Bounds on the charge dispersion of a superconducting island with Josephson energy −25 cos φ + 0.8 cos 3φ + 0.8 cos 6φ

A superconducting island has H = 4(n − g)² + V in units of its charging energy e²/2C, with V = −25 cos φ + 0.8 cos 3φ + 0.8 cos 6φ. The phase φ has period 2π, and n = −i d/dφ counts Cooper pairs, with no cut-off. The offset charge is g. V has local minima of −23.6 at φ ≈ ±0.263; a local maximum of −23.4 at φ = 0; a local maximum of 25.0 at φ = π. Bound the charge dispersion, Δ, which is the ground energy at g = ½ minus that at g = 0.

Bounds, including derived ones, are rounded outwards (lower ones down, upper ones up). The relative width of Δ's interval comes from the printed numbers.

Gauging g away makes ψ periodic at g = 0 and antiperiodic at g = ½. Let E₀ be the lowest periodic level, and E₊ and E₋ the lowest even and odd antiperiodic ones, so that Δ = min(E₊, E₋) − E₀. In z = cos φ, V = 25.6z⁶ − 38.4z⁴ + 3.2z³ + 14.4z² − 27.4z − 0.8. Each of these states has the sign of a known function G, so μₜ = ∫zᵗ Gψ dφ are moments of a positive measure (Handy and Bessis). Write (H − E)Gh = GR, with primes for d/dz. Then ∫GRψ = 0 for h = zᵗ is their recursion, and their Hankel minors are nonnegative.
For E₀, with G = 1 and μ₀ = 1:
  R = (4z² − 4)h″ + 4zh′ + (25.6z⁶ − 38.4z⁴ + 3.2z³ + 14.4z² − 27.4z − 0.8 − E)h
  25.6μₜ₊₆ − 38.4μₜ₊₄ + 3.2μₜ₊₃ + 14.4μₜ₊₂ − 27.4μₜ₊₁ + [0.8(5t² − 1) − E]μₜ − 4t(t − 1)μₜ₋₂ = 0
  μ₆ = (4 + 5E + 137μ₁ − 72μ₂ − 16μ₃ + 192μ₄)/128
  μ₇ = (−16μ₁ + 5Eμ₁ + 137μ₂ − 72μ₃ − 16μ₄ + 192μ₅)/128
  μ₈ = (92 + 15E + 411μ₁ − 368μ₂ + 10Eμ₂ + 226μ₃ + 432μ₄ − 32μ₅)/256
  μ₄μ₆ − μ₅² = (4μ₄ + 5Eμ₄ + 137μ₁μ₄ − 72μ₂μ₄ − 16μ₃μ₄ + 192μ₄² − 128μ₅²)/128 ≥ 0
For E₊, with G = cos(φ/2) and μ₀ = 1:
  R = (4z² − 4)h″ + (8z − 4)h′ + (25.6z⁶ − 38.4z⁴ + 3.2z³ + 14.4z² − 27.4z + 0.2 − E)h
  25.6μₜ₊₆ − 38.4μₜ₊₄ + 3.2μₜ₊₃ + 14.4μₜ₊₂ − 27.4μₜ₊₁ + [0.2(20t² + 20t + 1) − E]μₜ − 4tμₜ₋₁ − 4t(t − 1)μₜ₋₂ = 0
  μ₆ = (−1 + 5E + 137μ₁ − 72μ₂ − 16μ₃ + 192μ₄)/128
  μ₇ = (20 − 41μ₁ + 5Eμ₁ + 137μ₂ − 72μ₃ − 16μ₄ + 192μ₅)/128
  μ₈ = (77 + 15E + 491μ₁ − 458μ₂ + 10Eμ₂ + 226μ₃ + 432μ₄ − 32μ₅)/256
  μ₄μ₆ − μ₅² = (−μ₄ + 5Eμ₄ + 137μ₁μ₄ − 72μ₂μ₄ − 16μ₃μ₄ + 192μ₄² − 128μ₅²)/128 ≥ 0
For E₋, with G = sin(φ/2) and μ₀ = 1:
  R = (4z² − 4)h″ + (8z + 4)h′ + (25.6z⁶ − 38.4z⁴ + 3.2z³ + 14.4z² − 27.4z + 0.2 − E)h
  25.6μₜ₊₆ − 38.4μₜ₊₄ + 3.2μₜ₊₃ + 14.4μₜ₊₂ − 27.4μₜ₊₁ + [0.2(20t² + 20t + 1) − E]μₜ + 4tμₜ₋₁ − 4t(t − 1)μₜ₋₂ = 0
  μ₆ = (−1 + 5E + 137μ₁ − 72μ₂ − 16μ₃ + 192μ₄)/128
  μ₇ = (−20 − 41μ₁ + 5Eμ₁ + 137μ₂ − 72μ₃ − 16μ₄ + 192μ₅)/128
  μ₈ = (77 + 15E + 331μ₁ − 458μ₂ + 10Eμ₂ + 226μ₃ + 432μ₄ − 32μ₅)/256
  μ₄μ₆ − μ₅² = (−μ₄ + 5Eμ₄ + 137μ₁μ₄ − 72μ₂μ₄ − 16μ₃μ₄ + 192μ₄² − 128μ₅²)/128 ≥ 0

An h with R > 0 contradicts this, and so excludes E. For G = 1 and E = −17,
  h = z⁴ − 200z³ − 400z² − 440z − 120
  h′ = 4z³ − 600z² − 800z − 440
  h″ = 12z² − 1200z − 800
  R = 25.6z¹⁰ − 5120z⁹ − 10278.4z⁸ − 3580.8z⁷ + 11662.4z⁶ + 12708.6z⁵ + 3000.2z⁴ − 6200z³ − 2600z² − 800z + 1256
R is positive for −1 < z < 1, with minimum 70 at z ≈ 0.559. Here h changes sign at z ≈ −0.378. Kept only where h < 0, so that hR < 0, the test function is a trial state of energy below E, so E₀ < −17.
For G = cos(φ/2) and E = −19,
  h = z² + z + 0.7
  h′ = 2z + 1
  h″ = 2
  R = 25.6z⁸ + 25.6z⁷ − 20.48z⁶ − 35.2z⁵ − 9.28z⁴ − 10.76z³ + 25.88z² + 0.02z + 1.44
R is positive for −1 < z < 1, with minimum 0.081 at z ≈ 0.904. As h > 0 too, the local energy E + R/h exceeds E, and E₊ > −19 (Barta).
The table has the best bounds found as more moments are used, each with an exactly checked h. Diagonalization guides the search for E.

moments up to | E₀ | E₊ | E₋ | Δ | seconds
z⁶ | [−23.7, 25.2] | [−22.7, 26.1] | [−22.7, 26.2] | ≤ 49.8 | 0.08
z⁸ | [−19.1, −15.1] | [−18.9, −16.7] | [−9.0, −0.7] | ≤ 2.4 | 0.08
z¹⁰ | [−18.8, −17.2] | [−18.8, −17.3] | [−6.01, −4.6] | ≤ 1.5 | 0.09
z¹² | [−18.21, −17.77] | [−18.13, −17.88] | [−5.86, −4.9] | ≤ 0.33 | 0.1
z¹⁶ | [−17.9924, −17.9883] | [−17.9917, −17.9886] | [−5.5168, −5.5145] | ≤ 0.0038 | 0.2
z²⁰ | [−17.990375, −17.990357] | [−17.9902425, −17.9902382] | [−5.515551, −5.515478] | [0.0001145, 0.0001368] | 0.3
z²⁴ | [−17.99036610, −17.99036570] | [−17.99024052, −17.99024034] | [−5.51551261, −5.51551194] | [0.00012518, 0.00012576] | 0.5
z²⁸ | [−17.990365900, −17.990365898] | [−17.990240427, −17.990240425] | [−5.515512303, −5.515512302] | [0.000125471, 0.000125475] | 0.7

The last interval for Δ has a width of 3.2×10⁻⁵ times its midpoint. At g = ½ the ground state is even about φ = 0 in this gauge, and the first excitation energy lies in [12.474728122, 12.474728125].

The same method gives Δ as the capacitance is scaled, with V and the unit of energy kept. The factors 2 and 3 were not tried, as diagonalization gives too small a Δ there.

factor | Δ
0.5 | [0.0086031, 0.0086095]
1 | [0.000125471, 0.000125475]